Is there a gap in a dipole-conserving chain of thin-torus type?

Each site of an infinite chain has the states |0⟩, |1⟩, and H = Σhᵢ, where hᵢ acts on 5 consecutive sites as P₁ + P₂, with orthogonal projectors on
P₁: |01010⟩ − |10001⟩
P₂: the span of |00011⟩, |00110⟩, |00111⟩, |01001⟩, |01011⟩, |01100⟩, |01101⟩, |01110⟩, |01111⟩, |10010⟩, |10011⟩, |10110⟩, |10111⟩, |11000⟩, |11001⟩, |11010⟩, |11011⟩, |11100⟩, |11101⟩, |11110⟩, |11111⟩
Bound Δ, the infimum of the positive spectrum over all finite defects and domain walls between zero-energy states.

All bounds are rounded outwards (lower ones down, upper ones up).

The moves conserve the count N(1). Up to period 3, the repeating pattern on which no term acts is 0.

Upper bounds. H maps a finite defect in such patterns only to other shapes and positions of it, and any positive level among these is at least Δ. A search of thousands of defects for low levels gave these examples:
- …000 10000101 000…, …000 100010001 000… and …000 10100001 000… form a closed class, which stays in place. On it 2H = [[1,−1,0], [−1,2,−1], [0,−1,1]]. Here there is 1 zero mode, and the next level is 1/2.
- …000 10100000101 000…, …000 100010000101 000…, …000 101000010001 000…, …000 1000100010001 000… and …000 1000010100001 000… form a closed class, which stays in place. On it 2H = [[2,−1,−1,0,0], [−1,2,0,−1,0], [−1,0,2,−1,0], [0,−1,−1,3,−1], [0,0,0,−1,1]]. Here there is 1 zero mode, and the next level is at most 0.4150, a root of 4x³ − 16x² + 18x − 5.
- …000 1010000101 000…, …000 10001000101 000…, …000 10100010001 000…, …000 10000101001 000…, …000 10010100001 000… and …000 100010010001 000… form a closed class, which stays in place. On it 2H = [[2,−1,−1,0,0,0], [−1,3,0,−1,0,−1], [−1,0,3,0,−1,−1], [0,−1,0,5,0,0], [0,0,−1,0,5,0], [0,−1,−1,0,0,6]]. Here the lowest level is (3 − √5)/2 ≤ 0.3820.

On 6 sites, h₁+h₂ splits the strings on which it acts into connected classes:
000011 (and 9 more with this spectrum): 1
000110 (and 35 more with this spectrum): 2
001010 010001 (and 1 more with this spectrum): [[1,−1], [−1,1]]/2, eigenvalues 0, 1
010101 100011 (and 1 more with this spectrum): [[1,−1], [−1,3]]/2, characteristic polynomial 2x² − 4x + 1, eigenvalues (2 − √2)/2, (2 + √2)/2

On 9 sites, h₁+h₂+h₃+h₄+h₅ has these lowest classes:
000010101 000100011 (and 3 more with this spectrum): [[1,−1], [−1,3]]/2, characteristic polynomial 2x² − 4x + 1, eigenvalues (2 − √2)/2, (2 + √2)/2
000101010 000110001 001000110 (and 1 more with this spectrum): [[2,−1,−1], [−1,9,0], [−1,0,5]]/2, characteristic polynomial 4x³ − 32x² + 71x − 38, eigenvalues 0.787, 2.64, 4.57
001001010 001010001 010001001 (and 1 more with this spectrum): [[5,−1,0], [−1,2,−1], [0,−1,3]]/2, characteristic polynomial 4x³ − 20x² + 29x − 11, eigenvalues 0.593, 1.74, 2.67
001010010 010001010 010010001 (and 3 more with this spectrum): [[5,−1,0], [−1,2,−1], [0,−1,5]]/2, characteristic polynomial (2x − 5)(2x² − 7x + 4), eigenvalues (7 − √17)/4, 5/2, (7 + √17)/4
001010100 001100010 010001100: [[2,−1,−1], [−1,7,0], [−1,0,7]]/2, characteristic polynomial (2x − 7)(2x² − 9x + 6), eigenvalues (9 − √33)/4, 7/2, (9 + √33)/4
010100001 100001010 100010001: [[1,0,−1], [0,1,−1], [−1,−1,2]]/2, eigenvalues 0, 1/2, 3/2
100101001 101000101: [[5,−1], [−1,1]]/2, characteristic polynomial x² − 3x + 1, eigenvalues (3 − √5)/2, (3 + √5)/2

Lower bounds. Let εₘ be the least nonzero level of m consecutive terms with open ends. Terms more than 4 apart commute, so their products are ≥ 0, and ‖h‖ ≤ 1. Squaring the block and adding its translates, as Knabe did, then gives Δ ≥ (mεₘ − 4²)/(m − 4), which no length below makes positive. A semidefinite program also looks for a γ for which H² − γH splits into positive m-term pieces and positive distant products, so Δ ≥ γ.
m | largest matrix | εₘ ≥ | in the class of | unknowns in the program | γ | seconds
5 | 4 | 0.2928 | 000010101 | 267 | none | 0.3
6 | 6 | 0.2928 | 0000010101 | 575 | none | 0.4
7 | 6 | 0.1339 | 01010000101 | 1230 | none | 1

So Δ ≤ 0.3820, and none of these lower bounds is positive.